How much charge puts PO²²⁺'s 4fφ level at −12.5?

An electron in ℝ³ has H = −½Δ − λ(15/r_A + 8/r_B) in atomic units, with A and B fixed 0.3 apart. 4fφ is the lowest level with axial angular momentum 3. We enclose the coupling λ at which its energy is −12.5.

Bounds are rounded outwards (lower ones down, upper ones up), and the denominator ⟨P·WP⟩ is rounded down. Gaps come from the printed bounds.

Put ξ = (r_A+r_B)/0.3, η = (r_B−r_A)/0.3 and ψ = (x+iy)³e^(−0.75ξ)P(ξ,η), with AB along z. Times 2r_Ar_B, the equation becomes LP = λWP, with W = 6.9ξ + 2.1η ≥ 4.8 and
LP = −(ξ²−1)(P_ξξ − 1.5P_ξ) − 8ξ(P_ξ − 0.75P) − (1−η²)(P_ηη − 0.5625P) + 8ηP_η.
L is symmetric for the weight [(ξ²−1)(1−η²)]³e^(−1.5ξ), under which ξ and η are independent, with ⟨ξ⟩ = 2147/435, ⟨ξ²⟩ = 35657/1305, ⟨ξ³⟩ = 73171/435, ⟨ξ⁴⟩ = 1490489/1305, ⟨η²⟩ = 1/9, ⟨η⁴⟩ = 1/33, ⟨η⁶⟩ = 5/429 and ⟨η⁸⟩ = 7/1287.

λ is the lowest eigenvalue of this problem, and Temple's bound needs a floor ρ under the second. The values of 1/λ are the eigenvalues of the attraction relative to −½Δ + 12.5. For one charge Z they are (1/5)Z times 1/4 (once), 1/5, 1/6, …, from hydrogen's levels at m = 3. By Weyl's inequality, the sum's second is at most A's second plus B's first. So 1/λ₂ ≤ (3)(1/5) + (8/5)(1/4), and ρ = 1 will do. Adding the two top ones already gives λ ≥ 20/23.

L acts as
L(1) = 0.5625 + 6ξ − 0.5625η²,
L(η) = 8.5625η + 6ξη − 0.5625η³,
L(ξ) = −1.5 − 7.4375ξ + 7.5ξ² − 0.5625ξη²,
L(η²) = −2 + 18.5625η² + 6ξη² − 0.5625η⁴,
so P = 80 + ξ + 19η + 4η² has LP = 35.5 + 472.5625ξ + 162.6875η + 7.5ξ² + 114ξη + 29.25η² + 23.4375ξη² − 10.6875η³ − 2.25η⁴ and WP = 552ξ + 168η + 6.9ξ² + 133.2ξη + 39.9η² + 27.6ξη² + 8.4η³.
Then ⟨P·LP⟩/⟨P·WP⟩ ≈ 224230.12/254017.79, the mean, is between 0.882733 and 0.882734, so λ ≤ 0.882734. The residual f = LP − 0.88WP is
35.5 − 13.1975ξ + 14.8475η + 1.428ξ² − 3.216ξη − 5.862η² − 0.8505ξη² − 18.0795η³ − 2.25η⁴.
Averaged over η, f² is about 1222.6 − 931.48ξ + 277.17ξ² − 37.962ξ³ + 2.0392ξ⁴, and its exact coefficients give ⟨f²⟩ ≤ 142. The variance is at most ⟨f²/W⟩/⟨P·WP⟩, and W ≥ 4.8 puts that under 142/(4.8×254017.79) ≤ 0.000117. Temple's bound, mean − variance/(ρ − mean), is λ ≥ 0.882733 − 0.000117/(1 − 0.882734) ≥ 0.88173.

Goerisch's device recovers what W ≥ 4.8 wastes: for any polynomial w, ⟨f²/W⟩ ≤ 2⟨fw⟩ − ⟨Ww²⟩ + ⟨(f−Ww)²⟩/4.8. From 29.6 at w = 0, the best w of degrees (0,1) in ξ and η gives 12.3 (λ ≥ 0.882320), (1,2) gives 7.56 (λ ≥ 0.882479), (1,4) gives 7.39 (λ ≥ 0.882484), (2,6) gives 4.27 (λ ≥ 0.882589) and (4,8) gives 3.36 (λ ≥ 0.882620).

At w = 0, dropping any term but the 80 from 80 + ξ + 19η + 4η² leaves [0.862, 0.885] without 19η, [0.8815, 0.8829] without ξ and [0.8809, 0.8828] without 4η².

Lehmann's method maximizes Temple's bound over all P of given degrees in ξ and η, still with ρ = 1. The small w has the same degrees as P, and the large w, which the gap refers to, one more in ξ and two more in η. Each row raises whichever degree turns out to help more.
degrees | λ ≥ (small w) | λ ≥ (large w) | λ ≤ | gap/λ | time
(0,0) | 0.8623 | 0.8801 | 0.8843 | 0.48% | 2 ms
(0,1) | 0.88083 | 0.88231 | 0.88284 | 0.060% | 2 ms
(1,1) | 0.88183 | 0.88254 | 0.88276 | 0.025% | 4 ms
(1,2) | 0.882548 | 0.882659 | 0.882728 | 0.0078% | 8 ms
(2,2) | 0.882674 | 0.882703 | 0.882721 | 0.0020% | 20 ms
(3,2) | 0.8827010 | 0.8827138 | 0.8827201 | 0.00071% | 30 ms
(4,2) | 0.8827077 | 0.8827168 | 0.8827199 | 0.00035% | 50 ms
(4,3) | 0.8827165 | 0.8827181 | 0.8827197 | 0.00018% | 80 ms
(5,3) | 0.88271856 | 0.88271910 | 0.88271965 | 6.2×10⁻⁵% | 0.1 s

By scaling, charges 15 and 8 at the distance 0.3λ have the energy (−12.5)/λ². By the virial theorem, distance times energy falls as they part, so PO²²⁺ at 0.3 has 4fφ below (−12.5)/0.88272 ≤ −14.16.